Bounds on the addition energy of a ring of 11 sites in the Hubbard model

The 11 sites have one orbital each, and the 11 bonds are 1–2–…–11 and 1–11. The Hamiltonian is H = −t Σ hᵢⱼ + U Σ nᵢ↑nᵢ↓, where hᵢⱼ = Σσ (c†ᵢσ cⱼσ + h.c.) hops along a bond. Here t = 1 and U = 8, so energies are in units of t.

E(N) is the lowest energy of this finite lattice model with N electrons and any spin. We bound Δ = E(7) + E(5) − 2E(6).

Bounds are rounded outwards (lower ones down, upper ones up). Differences and percentages come from the printed numbers.

The one-electron levels are −2, −1.6825 (twice), −0.8308 (twice), 0.2846 (twice), 1.3097 (twice) and 1.9190 (twice), so six free electrons close a shell below a gap of 0.8517.

energy | N = 5 | N = 6 | N = 7 | second difference
free electrons | −9.0475 | −10.7300 | −11.5608 | 0.8517
least interaction energy | 0 | 0 | 0 | 0
best determinant found (upper bounds) | −7.026 | −6.782 | −6.457 | 0.081
Lanczos vector (upper bounds) | −7.518 | −8.110 | −7.883 | 0.819

The Lanczos vectors have spins 1/2, 0 and 1/2. To prove Δ > 0, lower bounds on E(5) and E(7) must add up to more than 2×(−8.110) = −16.220. For each N we minimize ⟨H⟩ over moments for which ⟨A†B⟩ is a positive semidefinite matrix and ⟨A†(Σnᵢ − N)⟩ = 0, averaging over the 22 permutations of the sites that preserve H, and verify the dual solution in interval arithmetic. For N = 5 and 7 every multiplet has a member with total Sᶻ = ½, so that is fixed too. Operators that lead to an impossible sector are set to annihilate the state. Rung 0 draws A and B from 1, cᵢσ, nᵢ, nᵢ↑nᵢ↓, cᵢ↑cᵢ↓ and the spins Sᵢ, and each later rung adds a family, all together with adjoints, spin-rotated images and i ↔ j.

rung | added | most moments | seconds | E(5) ≥ | E(6) ≥ | E(7) ≥ | Δ ≥ | Δ ≤
0 | – | 53 | 0.1 | −9.048 | −10.731 | −11.561 | −4.389 | 6.061
1 | nᵢ↓cᵢ↑ on the 11 sites | 73 | 0.2 | −8.525 | −9.421 | −9.804 | −2.109 | 3.441
2 | Sᶻᵢcⱼ↑ + S⁻ᵢcⱼ↓ on the 11 bonds | 140 | 0.4 | −8.031 | −8.617 | −8.678 | −0.489 | 1.833
3 | Sᶻᵢcₖ↑ + S⁻ᵢcₖ↓ on the 11 pairs i, k two bonds apart | 247 | 0.9 | −7.939 | −8.563 | −8.588 | −0.307 | 1.725
4 | three-site density matrices, ρ ⪰ 0 on the 11 connected triples | 321 | 1.3 | −7.812 | −8.408 | −8.414 | −0.006 | 1.415
5 | Sᵢ×Sⱼ on the 11 bonds | 332 | 1.5 | −7.812 | −8.408 | −8.414 | −0.006 | 1.415
6 | nᵢcⱼ↑ on the 11 bonds | 449 | 2.9 | −7.777 | −8.359 | −8.358 | 0.085 | 1.317
7 | c†ᵢσ cⱼσ′ and cᵢσ cⱼσ′ on the 11 bonds | 556 | 2.9 | −7.757 | −8.343 | −8.351 | 0.112 | 1.285
8 | the spin-½ parts of c†cc, one factor per site, on the 11 connected triples | 1112 | 21 | −7.712 | −8.299 | −8.272 | 0.236 | 1.197

Rung 6 is the first to prove Δ > 0. By the last, six electrons are favoured over both 5 and 7 for every chemical potential between −8.110 + 7.712 = −0.398 and −8.272 + 8.110 = −0.162. Rung 6 shows that the determinants' 0.081 is too low. The last brackets on the three energies are 0.194, 0.189 and 0.389 wide, which makes that on Δ 0.961 wide, or 117% of the trial states' |Δ|.

Rung 8 gives these bounds when it is told less about the sector.

rung 8 with | E(5) ≥ | E(6) ≥ | E(7) ≥ | Δ ≥ | Δ ≤
no condition on Sᶻ | −7.742 | −8.299 | −8.311 | 0.167 | 1.197
only ⟨Σnᵢ⟩ = N | −7.742 | −8.299 | −8.311 | 0.167 | 1.197

These are some of the last rung's uncertified moments, with the symmetry-averaged trial states' in brackets.

moment | N = 5 | N = 6 | N = 7
⟨n₁⟩ | 0.455 (0.455) | 0.545 (0.545) | 0.636 (0.636)
Σ⟨nᵢ↑nᵢ↓⟩ | 0.045 (0.055) | 0.091 (0.109) | 0.136 (0.155)

Around other electron numbers, rung 8 gives:

N | E(N) ≥ | E(N) ≤ | Δ ≥ | trial Δ | Δ ≤
2 | −3.869 | −3.863 | – | – | –
3 | −5.471 | −5.365 | 0.061 | 0.202 | 0.414
4 | −6.800 | −6.665 | 0.147 | 0.447 | 0.717
5 | −7.712 | −7.518 | −0.063 | 0.261 | 0.649
6 | −8.299 | −8.110 | 0.236 | 0.819 | 1.197
7 | −8.272 | −7.883 | −0.405 | 0.228 | 1.006
8 | −7.872 | −7.428 | −0.340 | 0.480 | 1.368
9 | −6.924 | −6.493 | −0.486 | 0.257 | 1.119
10 | −5.600 | −5.301 | – | – | –